Combining N-representability conditions on a budget: one C–C π bond and two C–N π bonds of cyanoacetylene with its C1–C2–C3 angle at 125°

Cyanoacetylene (C₃HN, SMILES C#CC#N, with its heavy atoms numbered from the left), with its C1–C2–C3 angle set to 125°. It lies in the xy plane. Bond lengths in Å: C1–C2 1.20; C3–N 1.15. We keep 6 electrons in 6 delocalized RHF/6-31G orbitals, named by their main parts, and freeze the other 20. Filled in the mean field: 1 = π(C3–N) + π(C1–C2), 2 = πz(C3–N), 3 = π(C3–N) − π(C1–C2). Empty: 4 = π*(C1–C2) − π*(C3–N), 5 = πz*(C3–N), 6 = π*(C1–C2) + π*(C3–N).

H = Σ h_pq E_pq + ½ Σ (pq|rs)(E_pq E_rs − δ_qr E_ps), where E_pq = a_p†a_q + b_p†b_q, and a and b annihilate up and down electrons. Our bounds are for this finite model, defined by these rounded integrals, with h_pq = h_qp, (pq|rs) = (qp|rs) = (rs|pq) and all others zero. Repulsion integrals under 8 were replaced by their mean field. All energies are in millihartree.
h11 = −2263, h22 = −2413, h33 = −2008, h44 = −1549, h55 = −2052, h66 = −1923, h13 = −256, h14 = 99, h16 = −51, h25 = 2, h34 = −159, h36 = 23, h46 = 237
(11|11) = 386, (11|22) = 379, (11|33) = 355, (11|44) = 327, (11|55) = 393, (11|66) = 412, (22|22) = 513, (22|33) = 329, (22|44) = 252, (22|55) = 524, (22|66) = 441, (33|33) = 362, (33|44) = 356, (33|55) = 342, (33|66) = 367, (44|44) = 448, (44|55) = 267, (44|66) = 310, (55|55) = 557, (55|66) = 466, (66|66) = 476
(12|12) = 13, (13|13) = 135, (14|14) = 63, (15|15) = 10, (16|16) = 87, (23|23) = 9, (25|25) = 157, (26|26) = 13, (34|34) = 89, (36|36) = 85, (46|46) = 82, (56|56) = 18
(11|13) = 31, (11|14) = −32, (11|16) = 15, (11|25) = 19, (11|34) = 31, (11|36) = 19, (11|46) = −31, (22|13) = 121, (22|14) = −10, (22|16) = 9, (22|25) = −23, (22|34) = 48, (22|36) = −30, (22|46) = −96, (33|13) = −8, (33|14) = −10, (33|16) = −22, (33|25) = −9, (33|34) = 22, (44|13) = −84, (44|14) = 11, (44|25) = 28, (44|34) = −51, (44|36) = 26, (44|46) = 68, (55|13) = 121, (55|14) = −10, (55|25) = −27, (55|34) = 51, (55|36) = −34, (55|46) = −101, (66|13) = 83, (66|14) = −30, (66|16) = 14, (66|34) = 50, (66|46) = −73
(12|23) = 10, (12|56) = 14, (13|14) = 21, (13|25) = −44, (13|34) = 28, (13|36) = −62, (13|46) = −100, (14|16) = −17, (14|25) = −46, (14|34) = −43, (14|36) = −60, (14|46) = −8, (15|26) = 11, (16|25) = 81, (16|34) = −47, (16|36) = 42, (16|46) = −8, (23|56) = 11, (25|34) = −31, (25|36) = 79, (25|46) = 25, (26|35) = 8, (34|46) = −24, (36|46) = 42, (45|56) = −8

What is the best lower bound on the energy E of the lowest singlet that we can find, if the conditions that we add to P, Q and G may cost 1200 in all? The variational 2-RDM (two-electron reduced density matrix) lower bound, or bootstrap, is a semidefinite program. Its unknowns are the one- and two-body moments (expectation values), and it minimizes ⟨H⟩ under conditions that the true state meets. The moments that it finds, the minimizer, need not be those of any state. They can be taken real, and averaged over spin rotations and the changes of orbitals' signs that leave H unchanged. We start with the sum rules ⟨N⟩ = 6, ⟨E_pq N⟩ = 6⟨E_pq⟩ and ⟨S²⟩ = 0, and with ⟨O†O⟩ ≥ 0 for every O that removes two electrons (the P condition), adds two (Q) or moves one (G).

For orbital 1, say, α1 = a1†a1, β1 = b1†b1, α1′ = 1 − α1, n1 = E11, m1 = 2 − n1, S1 is its spin, and z1, s1 and d1 project on zero, single and double occupation. A configuration lists the number of electrons in each orbital. The upper bound comes from a trial state, here the lowest singlet eigenvector, at −8277.222. Its main configurations, with their weights rounded down, are 222000 90.2%, 220200 1.7%, 202020 1.5%, 121101 1.3%, 112011 0.81%, 211011 0.80%. Numbers are computed in floating point unless they are called proved. Proved bounds are rounded outwards. Unproved energies and gains can be off by 1 in their last digit, as we round them so that they add up. Working uses the printed numbers, an expectation value given without working uses the unrounded moments, and a 0 may be a small number rounded.

P, Q and G give −8283.273, which leaves a gap of 6.051. We show a few of the moments, rounded, in units of 10⁻⁴. We mostly pick ones that differ a lot from the trial state's, or that a test below depends on.
moment | meaning | trial state | minimizer
d5 | πz*(C3–N) doubly occupied | 184 | 233
z2 | πz(C3–N) empty | 185 | 225
m2m3 | holes in πz(C3–N) times holes in orbital 3 | 169 | 305
m2n5 | holes in πz(C3–N) times electrons in πz*(C3–N) | 954 | 1122
n4n6 | electrons in orbital 4 times electrons in orbital 6 | 195 | 525
S4·S5 | spin correlation of orbital 4 and πz*(C3–N) | −4 | 39
E61² | a pair from orbital 1 to orbital 6 | −1417 | −1905
Against the trial state, the minimizer changes the terms of H that move no electrons by +6.08. Among the others, it saves most on moving a pair from orbital 1 to orbital 6 (−4.24), then a pair from πz(C3–N) to πz*(C3–N) (−3.69), then two electrons from orbitals 1 and 3 to orbitals 4 and 6 (−3.53).
With K = n4 + n5 + n6 electrons excited, ⟨K(K − 1)⟩/⟨K⟩ would be 1 for double excitations alone. It is 1.15 in the trial state and 1.67 in the minimizer, whose excitations come in larger bunches.

Erdahl's T1 condition is ⟨O†O + OO†⟩ ≥ 0 for any sum O of products of three annihilators. The three-body terms cancel. T2 is like T1, but for products of a creator followed by two annihilators. The negative eigenvalues of the whole T1 matrix, over spin orbitals, add up to −2513 in those units, with most weight on products of the orbitals 136 (7%), 245 (6%), 236 (6%) and 145 (6%). Those of T2 add up to −11835, led by 4†16 (3%), 5†36 (2%), 6†45 (2%) and 3†16 (2%).

To find the numbered tests, we scan thousands of simple inequalities at the minimizer, and pick a few that it breaks, favouring short ones with a large estimated gain.

(1) X = α3′ + α5 + β5 − α2′ − β2′ takes integer values, so X(X − 1) ≥ 0.
⟨½X(X − 1)⟩ = ⟨α2′ + β2′ + α2′β2′ − α2′α3′ − β2′α3′ − α2′α5 − β2′α5 − α2′β5 − β2′β5 + α3′α5 + α3′β5 + α5β5⟩ = 334 + 334 + 225 − 69 − 83 − 330 − 231 − 231 − 330 + 63 + 64 + 233 = −21, which is impossible. The trial state gives 5.3. Mixing in 21/26.3 ≈ 80% of the trial state would repair it, so alone it can close at most that much of the gap.

(2) W = 2 S2·S5 + S5·S6 vanishes unless πz*(C3–N) has an unpaired electron. If only orbital 2 has one too, W ≥ −3/2, and if only 6 has, W ≥ −¾. If both have, W is ¾ in the quartet and −¾ ± ½√3 in the doublets. So, rounding down, W ≥ −(13/8) s5.
⟨(13/8) s5 + 2 S2·S5 + S5·S6⟩ = (13/8)(200) + 2(−149) + (−73) = −46, which is impossible. The trial state gives 9.3.

(3) X = β3′ + α5 − α2′ takes integer values, so X(X − 1) ≥ 0.
⟨½X(X − 1)⟩ = ⟨α2′ − α2′β3′ − α2′α5 + β3′α5⟩ = 334 − 83 − 330 + 64 = −15, which is impossible. The trial state gives 4.2.

(4) W = 3 S2·S5 − 5 S2·S6 vanishes unless πz(C3–N) has an unpaired electron. If only orbital 5 has one too, W ≥ −9/4, and if only 6 has, W ≥ −5/4. If both have, W is −½ in the quartet and −3 or 4 in the doublets. So W ≥ −3 s2.
⟨3 s2 + 3 S2·S5 − 5 S2·S6⟩ = 3(217) + 3(−149) − 5(71) = −151, which is impossible. The trial state gives 44.

T2′ extends T2 by letting each of its two squares add its own single annihilators, on any of the same orbitals, to O. Braces limit O to some orbitals. Three sets in braces give the orbitals for each of O's three factors. Doublet or quartet limits O to that spin. We can ask that a few orbitals have a positive reduced density matrix, with only the electron numbers and spins that the other orbitals can complete. Its higher moments are new unknowns, shared with any other condition on those orbitals.
A condition's cost is its number of Lagrange multipliers: one for an equation or inequality, and r(r + 1)/2 for each spin block with r rows, which makes 2034 for P, Q and G. Its least eigenvalue is that of its matrix at the current minimizer, in the moments' units, with a row for each distinct product of operators. Its gain is the rise in the bound when we add it and solve again. A density matrix has a row for each allowed state. Higher moments are chosen to make the least eigenvalue as large as possible, even where kept conditions share them.
These are the candidates, each tried on its own. Some come from the tests. The others are of types drawn at random, with any orbitals picked from many choices for a large estimated gain, at this minimizer or at the one with another candidate added.
condition | cost | least eigenvalue | gain
(a) (1) alone | 1 | – | 0.023
(b) (3) for every choice of orbitals | 60 | – | 0.037
(c) quartet T1 | 210 | −26 | 0.402
(d) T1 on {1,3,4,6} | 220 | −70 | 1.627
(e) T2 on {1,3,4}†{1,3}{1,4} | 276 | −37 | 0.706
(f) density matrices of {2,3,5}, {2,5,6} and {3,4,6} | 315 | −2.9 | 0.818
(g) T1 on {1,2}{1,2,3}{4,5,6} | 345 | −51 | 1.265
(h) T2′ on {2,5,6}†{5}{1,2,6} | 396 | −35 | 0.211

Do the gains add? We try some pairs.
conditions | cost | sum of their gains | gain together
(a) and (d) | 221 | 1.650 | 1.627
(a) and (g) | 346 | 1.288 | 1.277
(a) and (h) | 397 | 0.234 | 0.281
(b) and (f) | 375 | 0.855 | 0.839
(b) and (h) | 456 | 0.248 | 0.292
(c) and (e) | 486 | 1.108 | 1.097
(c) and (f) | 525 | 1.220 | 1.131
(c) and (g) | 555 | 1.667 | 1.276
(d) and (e) | 496 | 2.333 | 1.704
(e) and (f) | 591 | 1.524 | 1.380
(e) and (h) | 672 | 0.917 | 0.901
(f) and (g) | 660 | 2.083 | 1.627
Of these pairs, (d) and (e) overlap most, by 0.629. (a) and (h) help each other most, by 0.047.

These are all the combinations that fit the budget and leave no room for another candidate.
conditions | cost | sum of their gains | gain together
(a), (b), (c), (d), (e) and (f) | 1082 | 3.613 | 2.380
(a), (b), (c), (d), (e) and (g) | 1112 | 4.060 | 2.583
(a), (b), (c), (d), (e) and (h) | 1163 | 3.006 | 2.331
(a), (b), (c), (d), (f) and (g) | 1151 | 4.172 | 2.715
(a), (b), (c), (f) and (h) | 982 | 1.491 | 1.132
(a), (b), (c), (g) and (h) | 1012 | 1.938 | 1.441
(a), (b), (d), (f) and (h) | 992 | 2.716 | 2.249
(a), (b), (d), (g) and (h) | 1022 | 3.163 | 2.656
(a), (b), (e), (f) and (g) | 997 | 2.849 | 2.002
(a), (b), (e), (f) and (h) | 1048 | 1.795 | 1.412
(a), (b), (e), (g) and (h) | 1078 | 2.242 | 1.826
(a), (b), (f), (g) and (h) | 1117 | 2.354 | 1.627
(a), (c), (d), (f) and (h) | 1142 | 3.081 | 2.375
(a), (c), (d), (g) and (h) | 1172 | 3.528 | 2.673
(a), (c), (e), (f) and (g) | 1147 | 3.214 | 2.055
(a), (c), (e), (f) and (h) | 1198 | 2.160 | 1.649
(a), (d), (e), (f) and (g) | 1157 | 4.439 | 2.722
We keep (a), (d), (e), (f) and (g). Adding up the separate gains would have made the same choice.

The gap is now 3.329. What is still wrong with the minimizer?
moment | meaning | trial state | minimizer
m2 | holes in πz(C3–N) | 591 | 643
n5 | electrons in πz*(C3–N) | 590 | 638
n4n6 | electrons in orbital 4 times electrons in orbital 6 | 195 | 283
E52E63 | electrons from πz(C3–N) to πz*(C3–N) and from orbital 3 to orbital 6 | −1784 | −1919
E61E52 | electrons from orbital 1 to orbital 6 and from πz(C3–N) to πz*(C3–N) | −1779 | −1940
Against the trial state, the minimizer changes the terms of H that move no electrons by +5.78. Among the others, it saves most on moving two electrons from orbital 1 and πz(C3–N) to πz*(C3–N) and orbital 6 (−2.76), then two electrons from πz(C3–N) and orbital 3 to πz*(C3–N) and orbital 6 (−2.18), then a pair from πz(C3–N) to πz*(C3–N) (−1.21).

The negative eigenvalues of T1 add up to −379, led by 236 (9%), 145 (8%), 256 (8%) and 245 (6%). Those of T2 add up to −1882, led by 5†25 (4%), 5†36 (3%), 2†25 (3%) and 5†26 (3%).

Leaving out each addition in turn would lose 0.000, 0.720, 0.030, 0.153 and 0.498. So (1) could now be dropped. For comparison, P, Q and G would leave 2.499 with all of T1 at a cost of 2695, or 0.832 with all of T2′ at a cost of 30201.

For the conditions that we kept, the Lagrange multipliers write H as a constant plus terms with nonnegative expectation values (a sum-of-squares certificate, too long to print). Rounding them and the trial state, checking in exact arithmetic and rounding the result outwards proves −8280.552 ≤ E ≤ −8277.222.
Evaluating the certificate in the trial state shows where the remaining gap is, rounded so as to add up: 0.266 in P, 0.165 in Q, 2.283 in G, 0.164 in T1 on {1,3,4,6}, 0.017 in T2 on {1,3,4}†{1,3}{1,4}, 0.118 in the density matrices of {2,3,5}, {2,5,6} and {3,4,6} and 0.316 in T1 on {1,2}{1,2,3}{4,5,6}. The other condition has under 0.001.